Li₃H⁹⁺ as a rhombus: a lower bound from the local energy of a combination of Slater functions

An electron moves around these fixed nuclei, with positions (x, y, z) in bohr:
  1: charge 1 at (1.15, 0, 0)
  2: charge 3 at (−0.59, 0, 0)
  3: charge 3 at (0.28, 0.5, 0)
  4: charge 3 at (0.28, −0.5, 0)
E is the ground-state energy. In atomic units, without the constant repulsion between the nuclei, H = −∇²/2 + V, where V is the sum over the nuclei of −(charge)/(distance from the nucleus). Write Δ for ∇².
A variational calculation with many Gaussians gives E ≈ −12.795 (computed). The task is to prove a lower bound without a basis set.

Terms that are alike share a coefficient, and are written as sums:
  Σ is over all the nuclei
  Σ_A is over nucleus 1
  Σ_B is over nucleus 2
  Σ_C is over nuclei 3 and 4
  Σ_K is over the pairs (1, 3) and (1, 4), 1.0 apart
  Σ_L is over the pairs (2, 3) and (2, 4), 1.0 apart
  Σ_M is over the pair (3, 4), 1.0 apart
  Σ_U is over the triple (2, 3, 4)
Inside a sum, a, b and d are the electron's distances from the first, second and third nucleus. So |∇a| = 1 and Δa = 2/a, and c = ∇a·∇b is the cosine of the angle between the directions to the two nuclei. Also r² = x² + y² + z².

For a positive function P, which may have cusps but no kink across a surface, the local energy of φ = P is
  W = Hφ/φ = V − ΔP/(2P).
For any state ψ, integration by parts gives ⟨ψ|H − W|ψ⟩ = ∫|∇ψ − ψ∇φ/φ|²/2 ≥ 0, so E ≥ inf W (Barta's inequality). If P is a linear combination of fixed functions, W ≥ a given bound is one linear constraint on the coefficients for each point, so the best bound comes from linear programs, and needs no integrals. Only a few constraints are active. Adding a multiple of f to P changes W at the rate ((V − W)f − Δf/2)/P. The sum of these rates, weighted by the active constraints' Lagrange multipliers, is the rate at which the best bound starts to change, so it gives the coefficient's sign. The exception is an f that outgrows P far away, as a negative coefficient would then make P negative. Limits are for ε → 0⁺. Where W diverges, the constraint is that its leading coefficient is not negative, and the rates are those of that coefficient. The rates use the printed coefficients. Multipliers and optimized values are only computed. The multipliers add up to 1, apart from those where W diverges, and negligible ones are left out. “Proved” means that P > 0 and W ≥ the bound were verified for all configurations by interval arithmetic on boxes, with 1/r as a coordinate far away, and with each pole bounded through its coefficient. Proved bounds are rounded down, and the gaps and their percentages come from the bounds and E as printed.

Far away, W tends to −k²/2 if P falls off as exp(−kr), so the bound can only approach E if k ≤ √(−2E) ≈ 5.06. Start with equal orbitals on all the nuclei, P = Σ(exp(−4.8a)). At a nucleus, W has a pole with coefficient 4.8/P minus the charge. For one nucleus of each kind:
  nucleus 1: P ≈ 1.016, coefficient 3.724
  nucleus 2: P ≈ 1.016, coefficient 1.724
  nucleus 3: P ≈ 1.024, coefficient 1.688
No pole is negative, and E ≥ −19.8 is proved, which leaves a gap of 7.0 to the computed E. W is lowest at (0.01, 0, 0), 0.57 from nuclei 3 and 4, which is constraint (1).

Each new term comes from a scan of simple ones, with exponents and constants sized from the variational calculation. Every candidate in turn is added, with all the coefficients roughly optimized, and is set aside if that fails or makes them very large. One of the rest is picked by how close its bound comes to the computed E, with a penalty for a long formula. The other candidates shown are sampled afterwards, favouring those that gain, but leaving out any that beat it or nearly tie. Pairs of the candidates shown are tried too, though some may be skipped. A pair is kept only if it looks clearly better than those tried that include the term picked and have no tiny coefficient. The search also tries dropping a term that it added earlier. These tries are reported only when they are adopted.

Round 1. About 120 candidates are tried for a term βf, including these:
  f = Σ_U(exp(−1.6a − 1.6b − 1.6d)).
  f = exp(−6√(0.5 + r²)), Δf = (36r²/(0.5 + r²) + 6r²/((0.5 + r²)√(0.5 + r²)) − 18/√(0.5 + r²)) exp(−6√(0.5 + r²)).
  f = Σ_C(a² exp(−6a)), Δf = Σ_C((6 − 36a + 36a²) exp(−6a)).
  f = Σ_L((b − a) exp(−4.8b)), Δf = Σ_L((−2/a + 2/b − 19.2 + 9.6a/b − 23.04a + 23.04b + 9.6c) exp(−4.8b)).
  f = Σ_U((a + b + d) exp(−1.6a − 1.6b − 1.6d)). It outgrows P far away, so β ≥ 0.
  f = Σ_B(a³ exp(−4.8a)), Δf = Σ_B((12a − 38.4a² + 23.04a³) exp(−4.8a)). It outgrows P far away, so β ≥ 0.
With all the coefficients optimized again:
  f | rate at (1) | best β | bound
  Σ_U(exp(−1.6a − 1.6b − 1.6d)) | 3.8 | 17 | −15.6
  exp(−6√(0.5 + r²)) | 1.2 | 52 | −16.2
  Σ_C(a² exp(−6a)) | 0.86 | 9.0 | −17.1
  Σ_L((b − a) exp(−4.8b)) | 4.8 | 0.62 | −17.4
  Σ_U((a + b + d) exp(−1.6a − 1.6b − 1.6d)) | 4.9 | 6.9 | −14.4
  Σ_B(a³ exp(−4.8a)) | 0.45 | 5.4 | −18.2
Keep Σ_U((a + b + d) exp(−1.6a − 1.6b − 1.6d)), so that P = Σ(exp(−4.8a)) + β Σ_U((a + b + d) exp(−1.6a − 1.6b − 1.6d)).
With β = 7, E ≥ −14.4 is proved, which leaves a gap of 1.6.
At the optimum, the active constraints are:
  (1) (0.66, 0.34, 0), 0.41 from nucleus 3: multiplier 0.63
  (2) (0.26, 0.32, 0), 0.18 from nucleus 3: multiplier 0.37

Round 2. About 120 candidates are tried for a term γf, including these:
  f = Σ_L((a + b) exp(−2.4a − 2.4b)), Δf = Σ_L((2/a − 4.8(a + b)/a + 2/b − 4.8(a + b)/b − 9.6(1 + c) + 11.52(1 + c)(a + b)) exp(−2.4a − 2.4b)).
  f = Σ_L(exp(−0.96a − 3.84b)), Δf = Σ_L((−1.92/a − 7.68/b + 0.9216(17 + 8c)) exp(−0.96a − 3.84b)).
  f = Σ_A(a² exp(−6a)), Δf = Σ_A((6 − 36a + 36a²) exp(−6a)).
  f = Σ_M(b exp(−4.8a) + a exp(−4.8b)), Δf = Σ_M((2/b − 9.6b/a + 23.04b − 9.6c) exp(−4.8a) + (2/a − 9.6a/b + 23.04a − 9.6c) exp(−4.8b)).
  f = Σ_A(a² exp(−15a)), Δf = Σ_A((6 − 90a + 225a²) exp(−15a)).
  f = Σ_B(a² exp(−4.8a)), Δf = Σ_B((6 − 28.8a + 23.04a²) exp(−4.8a)). It outgrows P far away, so γ ≥ 0.
With all the coefficients optimized again:
  f | rates at (1), (2) | weighted sum | best γ | bound
  Σ_L((a + b) exp(−2.4a − 2.4b)) | −0.032, −0.33 | −0.14 | −2.4 | −14.10
  Σ_L(exp(−0.96a − 3.84b)) | −0.20, 0.91 | 0.21 | 0.39 | −14.35
  Σ_A(a² exp(−6a)) | 0.074, −0.035 | 0.034 | no gain (meaning under about 1% of what is left to gain)
  Σ_M(b exp(−4.8a) + a exp(−4.8b)) | −0.40, −1.0 | −0.62 | −0.13 | −14.34
  Σ_A(a² exp(−15a)) | −0.0044, −0.000044 | −0.0028 | −60 | −14.29
  Σ_B(a² exp(−4.8a)) | −0.016, −0.092 | −0.044 | no gain
Keep Σ_L((a + b) exp(−2.4a − 2.4b)), so that P = Σ(exp(−4.8a)) + β Σ_U((a + b + d) exp(−1.6a − 1.6b − 1.6d)) + γ Σ_L((a + b) exp(−2.4a − 2.4b)).
With γ = −2.4 and β = 10, E ≥ −14.14 is proved, which leaves a gap of 1.3.
At the optimum, the active constraints are:
  (1) (0.66, 0.41, 0), 0.39 from nucleus 3: multiplier 0.56
  (2) (−0.377, 0, 0), 0.21 from nucleus 2: multiplier 0.44

Round 3. So far k = 4.8. Try other values in P = Σ(exp(−ka)) + β Σ_U((a + b + d) exp(−ka/3 − kb/3 − kd/3)) + γ Σ_L((a + b) exp(−0.5ka − 0.5kb)), with k/3 rounded up to two digits, optimizing the coefficients for each:
  k = 3.6: −15.66
  k = 4: −14.98
  k = 4.4: −14.62
  k = 4.7: −14.35
  k = 4.8: −14.10
  k = 5: −14.61
So k stays at 4.8.

Round 4. About 110 candidates are tried for a term δf, including these:
  f = z² exp(−6√(0.2 + r²)), Δf = (2 + 36r²z²/(0.2 + r²) + 6r²z²/((0.2 + r²)√(0.2 + r²)) − 42z²/√(0.2 + r²)) exp(−6√(0.2 + r²)).
  f = z² exp(−6√(0.5 + r²)), Δf = (2 + 36r²z²/(0.5 + r²) + 6r²z²/((0.5 + r²)√(0.5 + r²)) − 42z²/√(0.5 + r²)) exp(−6√(0.5 + r²)).
  f = Σ_A(exp(−4.8a)/(1 + a)), Δf = Σ_A((−9.6/(a(1 + a)) + 23.04/(1 + a) − 2/(a(1 + a)²) + 9.6/(1 + a)² + 2/(1 + a)³) exp(−4.8a)).
  f = Σ_K((a − b)² exp(−2.4a − 2.4b)), Δf = Σ_K((4(a − b)/a − 4.8(a − b)²/a − 4(a − b)/b − 4.8(a − b)²/b + 4(1 − c) + 11.52(1 + c)(a − b)²) exp(−2.4a − 2.4b)).
  f = Σ_L(a exp(−4.8b)), Δf = Σ_L((2/a − 9.6a/b + 23.04a − 9.6c) exp(−4.8b)).
  f = Σ_M(exp(−0.96a − 3.84b) + exp(−3.84a − 0.96b)), Δf = Σ_M((−1.92/a − 7.68/b + 0.9216(17 + 8c)) exp(−0.96a − 3.84b) + (−7.68/a − 1.92/b + 0.9216(17 + 8c)) exp(−3.84a − 0.96b)).
With all the coefficients optimized again:
  f | rates at (1), (2) | weighted sum | best δ | bound
  z² exp(−6√(0.2 + r²)) | −0.0096, −0.032 | −0.019 | −18 | −13.85
  z² exp(−6√(0.5 + r²)) | −0.0038, −0.0088 | −0.006 | −53 | −13.83
  Σ_A(exp(−4.8a)/(1 + a)) | −0.40, −0.0050 | −0.23 | −0.78 | −13.94
  Σ_K((a − b)² exp(−2.4a − 2.4b)) | −0.53, −0.049 | −0.32 | −0.43 | −14.02
  Σ_L(a exp(−4.8b)) | 1.1, −0.47 | 0.41 | 0.065 | −14.08
  Σ_M(exp(−0.96a − 3.84b) + exp(−3.84a − 0.96b)) | 0.26, −0.45 | −0.052 | no gain
Keep z² exp(−6√(0.5 + r²)), so that P = Σ(exp(−4.8a)) + β Σ_U((a + b + d) exp(−1.6a − 1.6b − 1.6d)) + γ Σ_L((a + b) exp(−2.4a − 2.4b)) + δz² exp(−6√(0.5 + r²)).
With δ = −50, γ = −3.3 and β = 11, E ≥ −13.84 is proved, which leaves a gap of 1.0.

Round 5. About 110 candidates are tried for a term ηf, including these:
  f = Σ_M(exp(−0.96a − 3.84b) + exp(−3.84a − 0.96b)).
  f = Σ_A(exp(−4.8a)), Δf = Σ_A((23.04 − 9.6/a) exp(−4.8a)).
  f = Σ_K(exp(−0.96a − 3.84b)), Δf = Σ_K((−1.92/a − 7.68/b + 0.9216(17 + 8c)) exp(−0.96a − 3.84b)).
  f = Σ_L(exp(−4.8a)/(0.5 + b)), Δf = Σ_L((−9.6/(a(0.5 + b)) + 23.04/(0.5 + b) − 2/(b(0.5 + b)²) + 9.6c/(0.5 + b)² + 2/(0.5 + b)³) exp(−4.8a)).
  f = Σ_K(ab exp(−2.4a − 2.4b)), Δf = Σ_K((2a/b + 2b/a − 4.8a(2 + c) − 4.8b(2 + c) + 2c + 11.52ab(1 + c)) exp(−2.4a − 2.4b)). It outgrows P far away, so η ≥ 0.
With all the coefficients optimized again:
  f | best η | bound
  Σ_M(exp(−0.96a − 3.84b) + exp(−3.84a − 0.96b)) | 0.087 | −13.81
  Σ_A(exp(−4.8a)) | −0.81 | −13.60
  Σ_K(exp(−0.96a − 3.84b)) | 0.35 | −13.65
  Σ_L(exp(−4.8a)/(0.5 + b)) | no gain
  Σ_K(ab exp(−2.4a − 2.4b)) | no gain
Keep Σ_A(exp(−4.8a)), so that P = Σ(exp(−4.8a)) + β Σ_U((a + b + d) exp(−1.6a − 1.6b − 1.6d)) + γ Σ_L((a + b) exp(−2.4a − 2.4b)) + δz² exp(−6√(0.5 + r²)) + η Σ_A(exp(−4.8a)).
With η = −0.8, δ = −40, γ = −2 and β = 8.6, E ≥ −13.63 is proved, which leaves a gap of 0.84.

So far, P = Σ(exp(−4.8a)) + 8.6 Σ_U((a + b + d) exp(−1.6a − 1.6b − 1.6d)) − 2 Σ_L((a + b) exp(−2.4a − 2.4b)) − 40z² exp(−6√(0.5 + r²)) − 0.8 Σ_A(exp(−4.8a))
gives E ≥ −13.63. The gap is 6.5% of the binding energy, −E.

The search went further. Those steps are left out, as each gained little or was not proved, but they did lead to a better bound. The best one proved is E ≥ −13.52, which leaves a gap of 0.73, and comes from
  P = Σ(exp(−4.8a)) + 9.6 Σ_U((a + b + d) exp(−1.6a − 1.6b − 1.6d)) − 1.7 Σ_L((a + b) exp(−2.4a − 2.4b)) − 48z² exp(−6√(0.5 + r²)) − 0.8 Σ_A(exp(−4.8a)) − 10 exp(−6√(0.5 + r²)).